Closed walks for free fermions on an infinite decorated chain of four sites per cell

Each site has one fermion mode, and the number of particles is free. H is the sum of h over all shifts of the site numbers by multiples of 4. Enclose the ground-state energy per cell, e₀, for
  (a) h = (−2c₁†c₄ − c₁†c₅ + c₁†c₆ − 2c₂†c₄ − c₂†c₅ + c₃†c₄ − c₃†c₇ − c₄†c₇ + h.c.)
  (b) h = (−c₁†c₄ − 2c₁†c₅ − 2c₁†c₆ − 2c₂†c₄ − c₂†c₅ − 2c₃†c₄ − c₃†c₇ − 2c₄†c₇ + h.c.) + 2c₂†c₂ + 2c₃†c₃ + 2c₄†c₄
  (c) h = (c₁†c₄ − c₁†c₅ − c₁†c₆ − 2c₂†c₄ − c₂†c₅ − c₃†c₄ − c₃†c₇ + c₄†c₇ + h.c.) + c₁†c₁ − c₂†c₂ − c₃†c₃ − c₄†c₄

Bounds, including intermediate ones, are rounded outwards (lower ones down, upper ones up). Percentages come from the rounded numbers as printed.

(a) Let T be the one-particle matrix, with traces per cell. Filling its negative levels gives e₀ = (tr T − S)/2, with S = tr |T|. S is bounded through the traces of powers of T, which are sums over closed walks. Here tr T = 0. Applied to each site's unit vector, T, T² and T³ give the nonzero amplitudes (with × marking repeats)
  site 1: {−2, −1 ×3, 1}, {−2, −1, 1, 2, 4 ×2, 8}, {−28, −16, −13 ×2, −6, −2 ×2, 1 ×2, 2 ×4, 6, 8}
  site 2: {−2, −1, 1}, {−2 ×2, −1 ×3, 1, 2 ×2, 4, 6}, {−24, −16, −4, −1 ×2, 1 ×2, 2 ×2, 4 ×2, 8}
  site 3: {−1 ×3, 1}, {−2 ×2, −1 ×4, 1 ×4, 2 ×2, 4}, {−13, −7 ×2, −6, −4, −2 ×2, −1 ×3, 1, 2 ×4, 4 ×2, 6, 13}
  site 4: {−2 ×2, −1, 1}, {−2, −1 ×4, 1 ×2, 2, 4, 10}, {−28, −24, −13, −6 ×2, −2 ×2, −1, 1 ×3, 2 ×7, 4, 13}
Their squared norms add up to tr T² = 8 + 6 + 4 + 10 = 28, tr T⁴ = 106 + 72 + 40 + 130 = 348 and tr T⁶ = 1540 + 956 + 584 + 1826 = 4906. By Hölder's inequality, √((tr T²)³/tr T⁴) ≤ S ≤ √(n tr T²) for n sites. That is √(28³/348) ≤ S ≤ √(4·28), or 7.9423 ≤ S ≤ 10.5831.

By the rows' sums of absolute values, every level has a size x between 0 and 6. Sum over the levels a polynomial that is nonnegative there, and whose only odd power is x:
  (2x − 5)²(6 − x)(x + 11) = −4x⁴ + 339x² − 1445x + 1650, so S ≤ (−4·348 + 339·28 + 1650·4)/1445 = 2940/289 ≤ 10.1731
  (x² − 5x + 5)²(x² + 10x + 30) = x⁶ − 35x⁴ + 575x² − 1250x + 750, so S ≤ (4906 − 35·348 + 575·28 + 750·4)/1250 = 9.4608
Finally, e₀ = −S/2.

Hence −4.7304 ≤ e₀ ≤ −3.9711, a gap of 19% of the upper bound's depth below the spectrum's mean (at 0). A grid of wavevectors gives −4.520 (uncertified).

(b) Here tr T = 6. Applied to each site's unit vector, T, T² and T³ give the nonzero amplitudes
  site 1: {−2 ×3, −1 ×2}, {−4, −2 ×2, 2 ×3, 4 ×2, 6 ×3, 8, 14}, {−62 ×2, −54, −42, −38, −16 ×2, −14 ×2, −12, −10 ×2, −6 ×2, −2, 4 ×3, 8 ×2, 12, 16, 20}
  site 2: {−2 ×2, −1, 2}, {−8, −4, −2, 1, 2 ×4, 4 ×3, 8, 13}, {−66, −54, −38, −20 ×2, −12, −8 ×2, −6 ×3, −4 ×3, 4, 8 ×3, 16, 18, 20, 52}
  site 3: {−2 ×2, −1 ×2, 2}, {−6 ×2, 1 ×2, 2 ×4, 4 ×2, 14}, {−50 ×2, −14, −10, −8, −7 ×2, −6 ×2, −2 ×5, −1 ×2, 2 ×2, 16, 18, 52}
  site 4: {−2 ×3, −1, 2}, {−8, −6 ×2, −2, 1, 2 ×3, 4 ×3, 6, 17}, {−66, −50 ×2, −42, −14, −10, −8, −6, −4 ×3, −2 ×2, 2 ×2, 8 ×3, 16, 76}
So tr T² = 14 + 13 + 14 + 17 = 58, tr T⁴ = 436 + 382 + 318 + 526 = 1662 and tr T⁶ = 16112 + 13836 + 8844 + 17804 = 56596. By Hölder's inequality, √(58³/1662) ≤ S ≤ √(4·58), or 10.8349 ≤ S ≤ 15.2316.

Now x ≤ 9:
  (2x − 7)²(9 − x)(x + 16) = −4x⁴ + 723x² − 4375x + 7056, so S ≤ (−4·1662 + 723·58 + 7056·4)/4375 ≤ 14.5166
  (x² − 8x + 12)²(x² + 16x + 76) = x⁶ − 92x⁴ + 3760x² − 12288x + 10944, so S ≤ (56596 − 92·1662 + 3760·58 + 10944·4)/12288 ≤ 13.4724
Finally, e₀ = (6 − S)/2.

Hence −3.7362 ≤ e₀ ≤ −2.4174, a gap of 24% of the upper bound's depth below the spectrum's mean (at 3). A grid of wavevectors gives −3.457.

(c) Here tr T = −2. Applied to each site's unit vector, T, T² and T³ give the nonzero amplitudes
  site 1: {−1 ×4, 1 ×2}, {−2 ×2, −1, 1 ×5, 2 ×2, 6}, {−10 ×4, −4 ×2, −3 ×2, −2 ×2, −1, 1 ×3, 4 ×3, 8, 10}
  site 2: {−2, −1 ×3}, {−2, −1 ×2, 1 ×4, 2, 4, 7}, {−22, −15, −10 ×2, −5, −2 ×2, −1 ×7, 1 ×5, 3 ×2, 4, 5}
  site 3: {−1 ×4, 1}, {−2, −1 ×3, 1 ×7, 2, 5}, {−10, −9, −7 ×2, −5, −1 ×8, 1 ×4, 5, 10}
  site 4: {−2, −1 ×2, 1 ×2}, {−1 ×6, 1 ×4, 4, 8}, {−22, −18, −10, −4 ×2, −1 ×4, 1 ×4, 3 ×2, 4 ×2, 8, 10}
So tr T² = 6 + 7 + 5 + 8 = 26, tr T⁴ = 58 + 79 + 43 + 90 = 270 and tr T⁶ = 674 + 1013 + 441 + 1162 = 3290. By Hölder's inequality, √(26³/270) ≤ S ≤ √(4·26), or 8.0682 ≤ S ≤ 10.1981.

Now x ≤ 6:
  (2x − 5)²(6 − x)(x + 11) = −4x⁴ + 339x² − 1445x + 1650, so S ≤ (−4·270 + 339·26 + 1650·4)/1445 ≤ 9.9198
  (x² − 5x + 5)²(x² + 10x + 30) = x⁶ − 35x⁴ + 575x² − 1250x + 750, so S ≤ (3290 − 35·270 + 575·26 + 750·4)/1250 = 9.432
  x(x − 3)²(6 − x)(2x² + 24x + 81) = −2x⁶ + 117x⁴ − 2349x² + 4374x, so S ≥ (2·3290 − 117·270 + 2349·26)/4374 ≥ 8.2450
Finally, e₀ = (−2 − S)/2.

Hence −5.716 ≤ e₀ ≤ −5.1225, a gap of 14% of the upper bound's depth below the spectrum's mean (at −1). A grid of wavevectors gives −5.571.